A bulk exciton with Rashba coupling in both bands

In effective atomic units, H = ½p² + ½(σ_xp_y − σ_yp_x) + 0.2(τ_xp_y − τ_yp_x) − 1/r describes the relative motion at zero total momentum, with Pauli matrices σ and τ for the two carriers and no exchange. Enclose E, the lowest level with J_z = L_z + (σ_z + τ_z)/2 = 2 and odd parity in z, in the 3D continuum.

Bounds are rounded outwards (lower ones down, upper ones up), and each ε up to which W ≥ 0 is proved is rounded down. Gaps and percentages come from the printed numbers.

Without the attraction, H₀ has the lowest band ½p² − √((0.7p_y)² + (0.7p_x)²). Its minimum is at |p| = 0.7, where the energy is E₀ = −0.7²/2 = −0.245.

Absorbing the coupling into a matrix gauge field costs at most (0.49 + 0.49)/2, so the diamagnetic inequality in z > 0 gives E ≥ −0.125 − 0.49 = −0.615. Giving 0.16p² to the attraction puts its lowest level in this sector, n = 3, at −(1/18)/0.32. Then the band of H₀ − 0.16p² starts at −0.7²/1.36 = −49/136. Together, E ≥ −0.5340. From above, the trial function r² e^(−λr) with nℓ, m, spin = 3d, 1, ↑↑ has ⟨H⟩ = 0.5λ² − (1/3)λ, and λ = 0.33 gives E ≤ −0.0555.

To prove E ≥ ε, show that H − ε has no negative eigenvalue. For a share t of the kinetic energy, write H − ε = [t(p² + λ²)/2 − 1/r] + W. The bracket is diagonal in the Sturmians, which are Coulomb functions with the common exponent λ and ⟨1/r⟩ = 1. Its entries are tλn − 1, with n = radial nodes + ℓ + 1, so only the first few are negative. If W ≥ 0, then W ≥ WP(PWP)⁻¹PW for any projector P (Aronszajn), and with P on a few Sturmians that leaves a finite matrix. For one function φ, with w = ⟨s, Wφ⟩ on each Sturmian s, the determinant changes sign, so that one negative eigenvalue is lifted, if ⟨φ, Wφ⟩ + Σw²/(tλn − 1) < 0. Sturmians left out of a table have w = 0.

Take t = 0.27, λ = 1 and ε = −0.49. Then the band of H₀ − 0.135p² starts at −0.7²/1.46 = −49/146. That is at least ε + tλ²/2 = −0.355, so W ≥ 0. For the single Sturmian φ with nℓ, m, spin = 3d, 1, ↑↑,
  Wφ = [2.19/r − 0.01 + ½(σ_xp_y − σ_yp_x) + 0.2(τ_xp_y − τ_yp_x)]φ.
The table has each operator's element between s and φ at λ = 1. By scaling, w is their sum with the weights −0.01, 0.5 and 0.2, plus 2.19 for s = φ.
s (nℓ, m, spin) | overlap | σ_xp_y − σ_yp_x | τ_xp_y − τ_yp_x | w | tλn − 1 | w²/(tλn − 1)
3d, 1, ↑↑ | 3 | 0 | 0 | 2.160 | −0.19 | −24.56
4d, 1, ↑↑ | −√6/2 | 0 | 0 | 0.01225 | 0.08 | 0.0019
4f, 2, ↑↓ | 0 | 0 | −√6 | −0.4899 | 0.08 | 3.000
4f, 2, ↓↑ | 0 | −√6 | 0 | −1.225 | 0.08 | 18.76
The last column and ⟨φ, Wφ⟩ = 2.160 add up to −0.64 < 0. That lifts the bracket's only negative entry, so E ≥ −0.49.

Now P takes all Sturmians with n ≤ N. The upper bound is Rayleigh–Ritz's in the same shells, with its own λ, and both are checked in interval arithmetic.
N | functions | λ | t | lower | upper | gap/binding | seconds, given λ
3 | 1 | 0.95 | 0.29 | −0.48 | −0.05 | 3.6 | 0.008
4 | 4 | 0.95 | 0.25 | −0.440 | −0.22 | 1.9 | 0.008
5 | 9 | 0.95 | 0.21 | −0.408 | −0.319 | 0.75 | 0.008
7 | 25 | 0.8 | 0.21 | −0.378 | −0.3543 | 0.20 | 0.01
9 | 49 | 0.8 | 0.194 | −0.3664 | −0.3617 | 0.040 | 0.02
12 | 100 | 0.8 | 0.19 | −0.36377 | −0.36347 | 0.0025 | 0.02
16 | 196 | 0.8 | 0.19 | −0.3636166 | −0.3636117 | 4.1e-5 | 0.04
22 | 400 | 0.8 | 0.19 | −0.3636142534 | −0.3636142462 | 6.1e-8 | 0.2
The binding energy obeys 0.1186142462 ≤ E₀ − E ≤ 0.1186142534, and relative gaps use its lower end. The earlier lower bounds fall short of the best upper one by 212% (diamagnetic inequality), 144% (shared kinetic energy) and 107% (one-function projection).

Perturbation theory from −1/18 adds −0.58 (ℓ = 3) at second order. Its total, −0.636, is below the best lower bound by 230% of the binding energy.

Keeping only the lowest angular momenta, at N = 16 and the same λ, with t searched afresh:
max ℓ | its weight in ψ at N = 22 (uncertified) | lower | upper
2 | 0.1594 | −0.49 | −0.05
3 | 0.3319 | −0.438 | −0.23
4 | 0.2580 | −0.407 | −0.326
5 | 0.1288 | −0.390 | −0.344
6 | 0.0709 | −0.376 | −0.3564

At N = 16 and λ = 0.8, a small t leaves more Sturmians with tλn < 1, and a large t makes W ≥ 0 fail sooner:
t | 1/(tλ) | W ≥ 0 is proved up to ε = | lower
0.02 | 62.5 | −0.2564 | none found
0.05 | 25.0 | −0.2739 | none found
0.1 | 12.5 | −0.3043 | −0.363643
0.19 | 6.58 | −0.3633 | −0.3636166
0.38 | 3.29 | −0.5168 | −0.517

The best Ritz function's moments (uncertified), with the first trial's in brackets, are ⟨1/r⟩ ≈ 0.187 (0.110), ⟨r⟩ ≈ 6.13 (10.6), ⟨σ_xp_y − σ_yp_x⟩ ≈ −0.773 (0), ⟨τ_xp_y − τ_yp_x⟩ ≈ −0.769 (0), ⟨σ_z⟩ ≈ 0.0397 (1.00) and ⟨σ·τ⟩ ≈ 0.998 (1.00).

Other levels, bounded the same way:
sector | level | lower | upper | level − E ≥ | ≤
J_z = 0, even mirror parity, even in z | 1 | −0.88872 | −0.88871 | −0.52511 | −0.52509
J_z = 0, odd mirror parity, even in z | 1 | −0.58370 | −0.58369 | −0.22009 | −0.22007
J_z = 1, even in z | 1 | −0.78888 | −0.78887 | −0.42527 | −0.42525

The sector's lowest level of H + g(σ_xp_y − σ_yp_x) is concave in g, and its slope is the mean ⟨σ_xp_y − σ_yp_x⟩. So the chords between lower bounds at ±g and E ≤ −0.3636142462 enclose that mean.
g | lower at g | lower at −g | mean ≥ | ≤
0.1 | −0.4455440970 | −0.2908990850 | −0.820 | −0.727
0.01 | −0.3713908602 | −0.3559298003 | −0.7777 | −0.7684
0.002 | −0.3651621989 | −0.3620699940 | −0.7740 | −0.7721